Building a superpotential for the Cornell potential for charmonium, one function at a time

In the continuum in three dimensions, H = −0.625∇² + V(r), in GeV and GeV⁻¹, for two quarks of mass 1.6, with V(r) = −0.4/r + 0.2r. Bound the lowest level E with ℓ = 0 and with ℓ = 1 by factorizing H. Errors are relative to the kinetic energy.

Bounds are rounded outwards (lower ones down, upper ones up). Errors come from the printed numbers, unless stated otherwise.

For ℓ = 0 and any φ(r), let A = d/dr − 1/r + φ. On reduced radial functions H = 0.625A†A + L, where L = V + 0.625(φ′ + 2φ/r − φ²), so E ≥ inf L (Barta), as A†A ≥ 0. If the solution of Au = 0 has a finite norm and energy, it gives the upper bound ⟨L⟩. Maximizing inf L is a convex problem. Of 32 candidate terms, each step adds the one that does best and can be rounded and proved in interval arithmetic, with near ties going to the shorter formula. A few of the others, picked by rank, are compared with it, using unrounded and uncertified optima. The tables give each step's bounds, L at a few radii, and the time to round and prove the lower bound. Errors are measured from the middle of the node count's interval.

1. Alone, √(0.5 + r) leaves an error of 5.0%. Using a constant instead would make it 7.3 times as large, and using 1/(5 + r) instead would make it 11 times as large. With φ = 0.46√(0.5 + r), L = −0.4/r − 0.066125 + 0.06775r + 0.575√(0.5 + r)/r + 0.14375/√(0.5 + r) ≥ 0.412, tightest at r ≈ 1.6. Here u = r exp(−23(0.5 + r)^(3/2)/75).
2. Adding r e^(−r) removes 83% of the error. That gain would be 96% as large with r/√(0.25 + r²), 18% with 1/(5 + r) and under 1% with 1/r. With φ = 0.488√(0.5 + r) − 0.115r e^(−r), L = −0.4/r − 0.07442 + 0.05116r + 0.61√(0.5 + r)/r + 0.1525/√(0.5 + r) + 0.07015r√(0.5 + r)e^(−r) − 0.215625e^(−r) + 0.071875r e^(−r) − 0.008265625r²e^(−2r) ≥ 0.4257, tightest at r ≈ 0.93 and 2.4. Here u = r exp(−122(0.5 + r)^(3/2)/375 − 0.115e^(−r) − 0.115r e^(−r)).
3. Adding a constant removes 39% of the error. That gain would be 99% as large with e^(−0.2r), 61% with √r and under 1% with 1/r. With φ = 0.504√(0.5 + r) − 0.081r e^(−r) − 0.0363, L = −0.445375/r − 0.08020355625 + 0.04124r + 0.63√(0.5 + r)/r + 0.022869√(0.5 + r) + 0.1575/√(0.5 + r) + 0.05103r√(0.5 + r)e^(−r) − 0.151875e^(−r) + 0.046949625r e^(−r) − 0.004100625r²e^(−2r) ≥ 0.4268, tightest at r ≈ 0.63 and 2.3.
4. Adding r e^(−0.04r²) removes 68% of the error. That gain would be 103% as large with r/(25 + r²) (which couldn't be rounded and proved). With φ = 0.5426√(0.5 + r) − 0.085r e^(−r) − 0.0636 − 0.01824r e^(−0.04r²), φ′ = 0.2713/√(0.5 + r) + 0.085(r − 1)e^(−r) + 0.0007296(2r² − 25)e^(−0.04r²) and L ≥ 0.42795, tightest at r ≈ 0.86 and 2.2.
5. Adding e^(−0.2r) removes 84% of the error. That gain would be 44% as large with r/√(25 + r²). With φ = 0.07√(0.5 + r) − 0.006r e^(−r) + 1.531 − 0.0322r e^(−0.04r²) − 1.26025e^(−0.2r), φ′ = 0.035/√(0.5 + r) + 0.006(r − 1)e^(−r) + 0.001288(2r² − 25)e^(−0.04r²) + 0.25205e^(−0.2r) and L ≥ 0.428404, tightest at r ≈ 1.9.

A validated node count gives 0.428487362 < E < 0.428487363, with a kinetic energy near 0.333.
step | lower | error | upper | error | L(0.3) | L(0.97) | L(1.8) | L(2.9) | L(5) | time
1 | 0.412 | 5.0% | 0.42899 | 0.15% | 0.496 | 0.424 | 0.413 | 0.436 | 0.524 | 10 ms
2 | 0.4257 | 0.84% | 0.428517 | 0.0089% | 0.4665 | 0.4259 | 0.4266 | 0.4266 | 0.4590 | 40 ms
3 | 0.4268 | 0.51% | 0.428512 | 0.0074% | 0.4303 | 0.4276 | 0.4275 | 0.4280 | 0.4578 | 50 ms
4 | 0.42795 | 0.16% | 0.42848796 | 0.00018% | 0.43445 | 0.42799 | 0.42810 | 0.42849 | 0.43184 | 90 ms
5 | 0.428404 | 0.025% | 0.42848750 | 0.000041% | 0.428856 | 0.428482 | 0.428410 | 0.428555 | 0.429156 | 0.1 s

Refitting without one term multiplies the final unrounded error by 1.1 (√(0.5 + r)), 1.0 (r e^(−r)), 6.0 (a constant), 20 (r e^(−0.04r²)) and 6.5 (e^(−0.2r)). At step 5 the dual optimum (uncertified), the lowest-energy distribution that these terms can't rule out, puts probabilities 0.197, 0.718 and 0.085 at r ≈ 0.594, 1.99 and 4.22. Its ⟨r⟩ ≈ 1.90 and ⟨V⟩ ≈ 0.0959 compare with the true 1.90 and 0.0957.

For ℓ = 1, L = V + 0.625(φ′ + 4φ/r − φ²).

1. Alone, √(1 + r) leaves an error of 11%. Using a constant instead would make it 2.6 times as large, and using 1/(10 + r) instead would make it 3.5 times as large. With φ = 0.4√(1 + r), L = −0.4/r − 0.1 + 0.1r + √(1 + r)/r + 0.125/√(1 + r) ≥ 0.795, tightest at r ≈ 3.0. Here u = r² exp(−4(1 + r)^(3/2)/15).
2. Adding e^(−0.1r) removes 96% of the error. That gain would be 98% as large with r/√(100 + r²). With φ = 0.516√(1 + r) − 0.356e^(−0.1r), L = −0.4/r − 0.16641 + 0.03359r + 1.29√(1 + r)/r + 0.22962√(1 + r)e^(−0.1r) − 0.89e^(−0.1r)/r + 0.02225e^(−0.1r) + 0.16125/√(1 + r) − 0.07921e^(−0.2r) ≥ 0.835, tightest at r ≈ 3.2. Here u = r² exp(−0.344(1 + r)^(3/2) − 3.56e^(−0.1r)).
3. Adding r e^(−r) removes 89% of the error. That gain would be 96% as large with r/(1 + r²). With φ = 0.5163√(1 + r) − 0.3563e^(−0.1r) − 0.0179r e^(−r), φ′ = 0.25815/√(1 + r) + 0.03563e^(−0.1r) + 0.0179(r − 1)e^(−r) and L ≥ 0.83653, tightest at r ≈ 3.3.

A validated node count gives 0.836728438 < E < 0.836728439, with a kinetic energy near 0.380.
step | lower | error | upper | error | L(0.8) | L(1.9) | L(2.9) | L(4.2) | L(6) | time
1 | 0.795 | 11% | 0.8403 | 0.94% | 1.250 | 0.849 | 0.796 | 0.823 | 0.922 | 10 ms
2 | 0.835 | 0.45% | 0.8367347 | 0.0016% | 0.8545 | 0.8380 | 0.8352 | 0.8358 | 0.8386 | 30 ms
3 | 0.83653 | 0.052% | 0.83672864 | 0.000053% | 0.83671 | 0.83675 | 0.83658 | 0.83673 | 0.83841 | 70 ms

These factorizations alone put the excitation energy between 0.40804 and 0.40833.